Partition function of an Ising antiferromagnet on a 3×5 square grid

Spins σ = ±1 on sites a to o have H = −ΣJσσ′ over 22 bonds.
J = −1: ab, af, bc, bg, cd, ch, de, fk, gh, hi, hm, ij, in, jo, lm
J = −2: di, ej, fg, gl, kl, mn, no
Bound ln Z at kT = 2.

Bounds are rounded outwards (lower ones down, upper ones up), and the gaps between them come from the printed numbers.

As a trial state, keep only the tree af, bg, ch, di, ej, fg, gh, gl, hi, ij, in, kl, mn, no. Correlations multiply along it, with t₁ = tanh(1/2) = 0.4621 and t₂ = tanh(1) = 0.7616, so the other bonds' J⟨σσ⟩ are: ab via fg, t₁²t₂; bc via gh, t₁³; cd via hi, t₁²t₂; de via ij, t₁t₂²; fk via gl, t₂³; hm via in, t₁²t₂; jo via in, t₁²t₂; lm via ghin, t₁³t₂². Gibbs–Bogoliubov adds (t₁³ + 4t₁²t₂ + t₁t₂² + t₂³ + t₁³t₂²)/T to 15 ln 2 + 7 ln cosh(1/2) + 7 ln cosh(1), so ln Z ≥ 15.032. Retuning the tree's correlations gives 15.865, with hi moving most, to −0.94.

If a random tree contains each bond with probability ρ, then H is the mean of tree models with couplings J/ρ, and convexity bounds ln Z from above. With the two trees
af, bg, ch, di, ej, fg, gl, hi, ij, jo, kl, lm, mn, no
ab, bc, cd, de, di, ej, fg, fk, gh, hm, in, kl, mn, no
equally likely, ln Z ≤ 15 ln 2 + (27/2) ln cosh(1) + (1/2) ln cosh(2) ≤ 16.916. Weighting all spanning trees by Π|J| makes ρ = |J| times the effective resistance: it runs from about 0.50 on in to about 0.82 on no. The unrounded values give 17.015.

Any n sites can hold Σρ ≤ n − 1, and within that limit the best ρ evens out |J|/ρ. Taking the densest part each time, and then contracting it, gives the bonds among f, g, k, l, with Σ|J| = 7 for three tree bonds; then the rest, with Σ|J| = 22 for eleven tree bonds. So ln Z ≤ 15 ln 2 + 3 ln cosh(7/6) + 11 ln cosh(1) ≤ 16.868, whatever the signs.

Splitting Z by the relative signs of some spins merges them into one, which feels the sum of their fields. Each line bounds one branch's ln Z with its own best ρ, after any constant ΣJσσ′/T among the merged spins.
b = h: field −a − 2c − 2g − i − m; 14 ln 2 + 3 ln cosh(7/6) + 9 ln cosh(10/9) + ln cosh(1) ≤ 16.5238
b = −h: field −a + i + m; 14 ln 2 + 3 ln cosh(7/6) + 7 ln cosh(1) + 2 ln cosh(3/4) + ln cosh(1/2) ≤ 15.0754
b = h = l: field −a − 2c − 4g − i − 2k − 2m; 13 ln 2 + ln cosh(2) + 2 ln cosh(5/4) + 8 ln cosh(9/8) + ln cosh(1) ≤ 16.2977
b = h = −l: field −a − 2c − i + 2k; 13 ln 2 + 10 ln cosh(1) + 2 ln cosh(3/4) ≤ 13.8653
b = −h = l: field −a − 2g + i − 2k; 13 ln 2 + 3 ln cosh(7/6) + 7 ln cosh(1) + 2 ln cosh(1/2) ≤ 13.9859
b = −h = −l: field −a + 2g + i + 2k + 2m; 13 ln 2 + 3 ln cosh(7/6) + 7 ln cosh(15/14) + ln cosh(1) + ln cosh(1/2) ≤ 14.6876
b = h = l = f: field −2a − 2c − 6g − i − 3k − 2m; 12 ln 2 + ln cosh(3) + ln cosh(3/2) + 8 ln cosh(9/8) + ln cosh(1) ≤ 16.173
b = h = l = −f: field −2c − 2g − i − k − 2m; 12 ln 2 + 8 ln cosh(9/8) + ln cosh(1) + ln cosh(1/2) ≤ 13.129
b = h = −l = f: field −2a − 2c − 2g − i + k; 12 ln 2 + 10 ln cosh(1) + ln cosh(1/2) ≤ 12.776
b = h = −l = −f: field −2c + 2g − i + 3k; 12 ln 2 + ln cosh(3/2) + 9 ln cosh(1) ≤ 13.078
b = −h = l = f: field −2a − 4g + i − 3k; 12 ln 2 + ln cosh(2) + ln cosh(3/2) + 7 ln cosh(1) + 2 ln cosh(1/2) ≤ 13.775
b = −h = l = −f: field i − k; 12 ln 2 + 6 ln cosh(1) + 3 ln cosh(1/2) ≤ 11.281
b = −h = −l = f: field −2a + i + k + 2m; 12 ln 2 + 7 ln cosh(15/14) + ln cosh(1) + 2 ln cosh(1/2) ≤ 12.417
b = −h = −l = −f: field 4g + i + 3k + 2m; 12 ln 2 + ln cosh(2) + ln cosh(3/2) + 7 ln cosh(15/14) + ln cosh(1/2) ≤ 14.043
The table sums Z over these branches and those of further splits, giving each its own retuned tree for the lower bound. The spins are picked greedily for the upper bound, in an untimed search. Gaps are relative to ln Z − 15 ln 2, which by enumeration is 5.752.
spins merged | ln Z ≥ | ln Z ≤ | gap | time
bh | 15.934 | 16.735 | 14% | 0.1 s
bhl | 15.998 | 16.625 | 11% | 0.2 s
bhlf | 16.030 | 16.486 | 7.9% | 0.4 s
bhlfn | 16.084 | 16.388 | 5.3% | 0.6 s
bhlfnd | 16.109 | 16.319 | 3.7% | 1 s
bhlfndj | 16.149 | 16.150 | 0.017% | 0.3 s

Of eight rings of 4 bonds, none is frustrated. Enumeration gives the levels −29 (×2), −25 (×2), −23 (×16), −21 (×36), … and ln Z = 16.149. Bethe's choice ρ = 1 gives 15.235, which the bounds already show to be too low. At other temperatures, without branching, ln Z is bounded as follows.
T | tree ≥ | exact | reweighted ≤
8 | 10.67 | 10.74 | 10.87
4 | 11.54 | 11.78 | 12.21
1 | 29.73 | 29.74 | 29.93
1/2 | 58.69 | 58.69 | 58.70